The curvature of the energy in N for the spin-1/2 XXZ model on an open chain of five sites

The bonds ⟨ij⟩ are 1–2, 2–3, 3–4, 4–5. H = Σ J [SᵢˣSⱼˣ + SᵢʸSⱼʸ + Δ SᵢᶻSⱼᶻ], in the sector whose total Sᶻ is N below its maximum. With E(N) the lowest eigenvalue, is G = E(N + 1) + E(N − 1) − 2E(N) positive?
  (a) N = 2; J = 4; Δ = 1/2
  (b) N = 2; J = 4; Δ = 2

Bounds are rounded outwards (lower ones down, upper ones up). Percentages come from the rounded numbers as printed.

(a) Take N = 1. Turn sites 2 and 4 by π about z, which reverses the sign of the transverse terms (Marshall). No off-diagonal element is positive, so by Perron–Frobenius some ground state is nonnegative and has every symmetry. Up to the site permutation (1 5)(2 4), the amplitudes (with their weights) are ψ₁ on ↓↑↑↑↑ (2), ψ₂ on ↑↓↑↑↑ (2), ψ₃ on ↑↑↓↑↑ (1). The weight w counts the configurations that share an amplitude. H is symmetric for the squared norm Σ wψ², and ⟨H⟩ = Σ wψ(Hψ)/Σ wψ². On the amplitudes, H acts as
  (Hψ)₁ = ψ₁ − 2ψ₂
  (Hψ)₂ = −2ψ₁ − 2ψ₃
  (Hψ)₃ = −4ψ₂
For any positive ψ, the lowest level is a weighted average of the entry-by-entry ratios Hψ/ψ, as the overlap of ψ with that nonnegative ground state shows. So the least ratio is a lower bound (Barta), while ⟨H⟩ is an upper bound. ψ = (7, 15, 18) gives Hψ = (−23, −50, −60), with ratios of about −3.29, −3.33, −3.33. The least gives E(1) ≥ −10/3 ≥ −3.3334, and ⟨H⟩ = (−322 − 1500 − 1080)/(98 + 450 + 324) = −1451/436 ≤ −3.3279.

Take N = 2. The amplitudes (with their weights) are ψ₁ on ↓↓↑↑↑ (2), ψ₂ on ↓↑↓↑↑ (2), ψ₃ on ↓↑↑↓↑ (2), ψ₄ on ↓↑↑↑↓ (1), ψ₅ on ↑↓↓↑↑ (2), ψ₆ on ↑↓↑↓↑ (1). Now
  (Hψ)₁ = ψ₁ − 2ψ₂
  (Hψ)₂ = −2ψ₁ − ψ₂ − 2ψ₃ − 2ψ₅
  (Hψ)₃ = −2ψ₂ − ψ₃ − 2ψ₄ − 2ψ₆
  (Hψ)₄ = −4ψ₃
  (Hψ)₅ = −2ψ₂ − 2ψ₆
  (Hψ)₆ = −4ψ₃ − 4ψ₅ − 2ψ₆
ψ = (5, 18, 27, 17, 18, 40) gives Hψ = (−31, −118, −177, −108, −116, −260), with ratios of about −6.2, −6.56, −6.56, −6.35, −6.44, −6.5. The least gives E(2) ≥ −59/9 ≥ −6.5556, and ⟨H⟩ = (−310 − 4248 − 9558 − 1836 − 4176 − 10400)/(50 + 648 + 1458 + 289 + 648 + 1600) ≤ −6.5050.

Take N = 3. The amplitudes (with their weights) are ψ₁ on ↓↓↓↑↑ (2), ψ₂ on ↓↓↑↓↑ (2), ψ₃ on ↓↓↑↑↓ (2), ψ₄ on ↓↑↓↓↑ (2), ψ₅ on ↓↑↓↑↓ (1), ψ₆ on ↑↓↓↓↑ (1). Now
  (Hψ)₁ = ψ₁ − 2ψ₂
  (Hψ)₂ = −2ψ₁ − ψ₂ − 2ψ₃ − 2ψ₄
  (Hψ)₃ = −2ψ₂ − 2ψ₅
  (Hψ)₄ = −2ψ₂ − ψ₄ − 2ψ₅ − 2ψ₆
  (Hψ)₅ = −4ψ₃ − 4ψ₄ − 2ψ₅
  (Hψ)₆ = −4ψ₄
ψ = (5, 18, 18, 27, 40, 17) gives Hψ = (−31, −118, −116, −177, −260, −108), with ratios of about −6.2, −6.56, −6.44, −6.56, −6.5, −6.35. The least gives E(3) ≥ −59/9 ≥ −6.5556, and ⟨H⟩ = (−310 − 4248 − 4176 − 9558 − 10400 − 1836)/(50 + 648 + 648 + 1458 + 1600 + 289) ≤ −6.5050.

Hence G ≥ −6.5556 − 3.3334 − 2·(−6.505) = 3.121 and G ≤ −6.505 − 3.3279 − 2·(−6.5556) = 3.2783, a range of 5.0% of the uncertified numerical value 3.177. So G > 0, and at any chemical potential μ strictly between −3.1716 and −0.0506, E − μN is lower at N = 2 than at 1 or 3.

(b) Take N = 1. Up to the site permutation (1 5)(2 4), the amplitudes (with their weights) are ψ₁ on ↓↑↑↑↑ (2), ψ₂ on ↑↓↑↑↑ (2), ψ₃ on ↑↑↓↑↑ (1). Now
  (Hψ)₁ = 4ψ₁ − 2ψ₂
  (Hψ)₂ = −2ψ₁ − 2ψ₃
  (Hψ)₃ = −4ψ₂
ψ = (2, 7, 9) gives Hψ = (−6, −22, −28), with ratios of about −3, −3.14, −3.11. The least gives E(1) ≥ −22/7 ≥ −3.1429, and ⟨H⟩ = (−24 − 308 − 252)/(8 + 98 + 81) = −584/187 ≤ −3.1229.

Take N = 2. The amplitudes (with their weights) are ψ₁ on ↓↓↑↑↑ (2), ψ₂ on ↓↑↓↑↑ (2), ψ₃ on ↓↑↑↓↑ (2), ψ₄ on ↓↑↑↑↓ (1), ψ₅ on ↑↓↓↑↑ (2), ψ₆ on ↑↓↑↓↑ (1). Now
  (Hψ)₁ = 4ψ₁ − 2ψ₂
  (Hψ)₂ = −2ψ₁ − 4ψ₂ − 2ψ₃ − 2ψ₅
  (Hψ)₃ = −2ψ₂ − 4ψ₃ − 2ψ₄ − 2ψ₆
  (Hψ)₄ = −4ψ₃
  (Hψ)₅ = −2ψ₂ − 2ψ₆
  (Hψ)₆ = −4ψ₃ − 4ψ₅ − 8ψ₆
ψ = (1, 5, 9, 4, 5, 21) gives Hψ = (−6, −50, −96, −36, −52, −224), with ratios of about −6, −10, −10.67, −9, −10.4, −10.67. The least gives E(2) ≥ −32/3 ≥ −10.6667, and ⟨H⟩ = (−12 − 500 − 1728 − 144 − 520 − 4704)/(2 + 50 + 162 + 16 + 50 + 441) = −7608/721 ≤ −10.5520.

Take N = 3. The amplitudes (with their weights) are ψ₁ on ↓↓↓↑↑ (2), ψ₂ on ↓↓↑↓↑ (2), ψ₃ on ↓↓↑↑↓ (2), ψ₄ on ↓↑↓↓↑ (2), ψ₅ on ↓↑↓↑↓ (1), ψ₆ on ↑↓↓↓↑ (1). Now
  (Hψ)₁ = 4ψ₁ − 2ψ₂
  (Hψ)₂ = −2ψ₁ − 4ψ₂ − 2ψ₃ − 2ψ₄
  (Hψ)₃ = −2ψ₂ − 2ψ₅
  (Hψ)₄ = −2ψ₂ − 4ψ₄ − 2ψ₅ − 2ψ₆
  (Hψ)₅ = −4ψ₃ − 4ψ₄ − 8ψ₅
  (Hψ)₆ = −4ψ₄
ψ = (1, 5, 5, 9, 21, 4) gives Hψ = (−6, −50, −52, −96, −224, −36), with ratios of about −6, −10, −10.4, −10.67, −10.67, −9. The least gives E(3) ≥ −32/3 ≥ −10.6667, and ⟨H⟩ = (−12 − 500 − 520 − 1728 − 4704 − 144)/(2 + 50 + 50 + 162 + 441 + 16) = −7608/721 ≤ −10.5520.

Hence G ≥ −10.6667 − 3.1429 − 2·(−10.552) = 7.2944 and G ≤ −10.552 − 3.1229 − 2·(−10.6667) = 7.6585, a range of 4.9% of the numerical value 7.446. So G > 0, and at any chemical potential μ strictly between −7.4091 and −0.1147, E − μN is lower at N = 2 than at 1 or 3.